Three qubits on a chain with antisymmetric exchange, and one mode with transverse coupling

With Pauli matrices X, Y, Z and an untruncated oscillator a, in units of a's quantum,
H = 0.5(X₁Z₂ − Z₁X₂ + X₂Z₃ − Z₂X₃) + a†a + 0.4(X₁ − X₂ + X₃)(a + a†).
Bound the ground energy E from below, by sums of squares and by constraints on the ground state's moments.

Bounds are rounded outwards (lower ones down, upper ones up). Gaps and percentages come from the printed numbers, unless stated otherwise.

H is real and commutes with Y₁Y₂Y₃(−1)^(a†a). A Ritz state with up to 12 quanta gives E ≤ −1.81374769, which is S ≈ 0.400 below the uncoupled level at −1.414. Dropping the square A†A with A = 0.4(X₁ − X₂ + X₃) + a leaves −0.48 + 0.32(X₁X₂ − X₁X₃ + X₂X₃) + 0.5(X₁Z₂ − Z₁X₂ + X₂Z₃ − Z₂X₃), so E ≥ −1.9585, a gap of 0.36 S.

Any other squares A†A may be dropped too, if what remains acts on the qubits alone. Letting A combine a, a† and qubit operators of the same symmetry gives −1.8226, closing 94% of that gap. Further terms in A, the best pair first, with the runners-up in brackets:
X₁X₃a and X₁X₃a†: −1.8154, 99% closed (in their place, the pair with Z₁Z₃a would reach about −1.8180 and that with X₁X₂a −1.8183).
Y₁Y₃a and Y₁Y₃a†: −1.81426, 99.6% closed (in their place, the pair with Z₁Z₃a would reach about −1.81426 and that with iY₁a −1.81432).

Allowing every A that is linear in the oscillator is the same as minimizing ⟨H⟩ over moments of degree 2 with all ⟨A†A⟩ ≥ 0, and gives −1.813767. An eigenstate also has ⟨[H, O]⟩ = 0, which that optimum violates. Of the most violated cases, these four gain most, with shares from unrounded bounds:
[H, Z₁a] = −0.4iY₁ + 0.4(Z₁X₂ − Z₁X₃) − Z₁a − iY₁Z₂a − 0.8i(Y₁a² + Y₁a†a) has the mean −3.6e-4. Imposed alone, it closes under 1% of what is left.
[H, Z₃a] = −0.4iY₃ − 0.4(X₁Z₃ − X₂Z₃) − Z₃a + iZ₂Y₃a − 0.8i(Y₃a² + Y₃a†a) has the mean 3.6e-4. Imposed alone, it closes under 1% of what is left.
[H, X₁X₂Z₃a] = 0.4(X₁Z₃ − X₂Z₃) − 0.4iX₁X₂Y₃ − i(Y₁Z₃a − Y₂Z₃a) − X₁X₂Z₃a − 0.8i(X₁X₂Y₃a² + X₁X₂Y₃a†a) has the mean −2.8e-4. Imposed alone, it closes under 1% of what is left.
[H, Z₁X₂X₃a] = −0.4(Z₁X₂ − Z₁X₃) − 0.4iY₁X₂X₃ − i(Z₁Y₂a − Z₁Y₃a) − Z₁X₂X₃a − 0.8i(Y₁X₂X₃a² + Y₁X₂X₃a†a) has the mean 2.8e-4. Imposed alone, it closes under 1% of what is left.
A ground state has ⟨O†[H, O]⟩ ≥ 0 as well, since O cannot lower its energy. One case limits the fourth moment:
O = a²: ⟨0.8(X₁a†²a − X₂a†²a + X₃a†²a) + 2a†²a²⟩ ≤ 0.

In the table O runs over the products whose commutator fits the degree, and ⟨Oᵢ†[H, Oⱼ]⟩ is a positive matrix. A row keeps the bound from a subset of its constraints if that came out higher.
constraints | moments | lower bound | gap/S | time
degree 2: squares | 95 | −1.813767 | 4.8e-5 | 20 ms
and [H, O] | 95 | −1.8137506 | 7.3e-6 | 20 ms
and O†[H, O] | 95 | −1.8137506* | 7.3e-6 | 0.1 s
degree 4: squares alone | 239 | −1.813767 | 4.8e-5 | 0.1 s
and O†[H, O] for O = a² | 239 | −1.8137538 | 1.5e-5 | 0.1 s
and [H, O] | 239 | −1.81374852 | 2.1e-6 | 0.2 s
and O†[H, O] | 239 | −1.81374852* | 2.1e-6 | 2 s
*Proved, but the solver was too inaccurate to tell whether these constraints give more.
Squares of degree 4 alone gain nothing, as their quartic terms cannot cancel. The solver's residuals are bounded with the ground state's ‖aᵏψ‖ ≤ 1.2ᵏ, which follows from taking those powers for O. Maximizing ⟨H⟩ under the last row's constraints gives E ≤ −1.8137424 with no trial state.

With ⟨H⟩ held below the Ritz bound, the sixth row encloses these moments of the equal mixture of ground states:
moment | first row's optimum (uncertified) | proved
⟨X₁Z₂⟩ | −0.218 | [−0.2183, −0.2181]
⟨Z₁X₂⟩ | 0.642 | [0.6421, 0.6422]
⟨X₂Z₃⟩ | −0.642 | [−0.6422, −0.6421]
⟨Z₂X₃⟩ | 0.218 | [0.2181, 0.2183]
⟨X₁a⟩ | −0.695 | [−0.6948, −0.6947]
⟨X₂a⟩ | 0.847 | [0.8472, 0.8473]
⟨X₃a⟩ | −0.695 | [−0.6948, −0.6947]
⟨a²⟩ | 0.895 | [0.8947, 0.8948]
⟨a†a⟩ | 0.836 | [0.8359, 0.8360]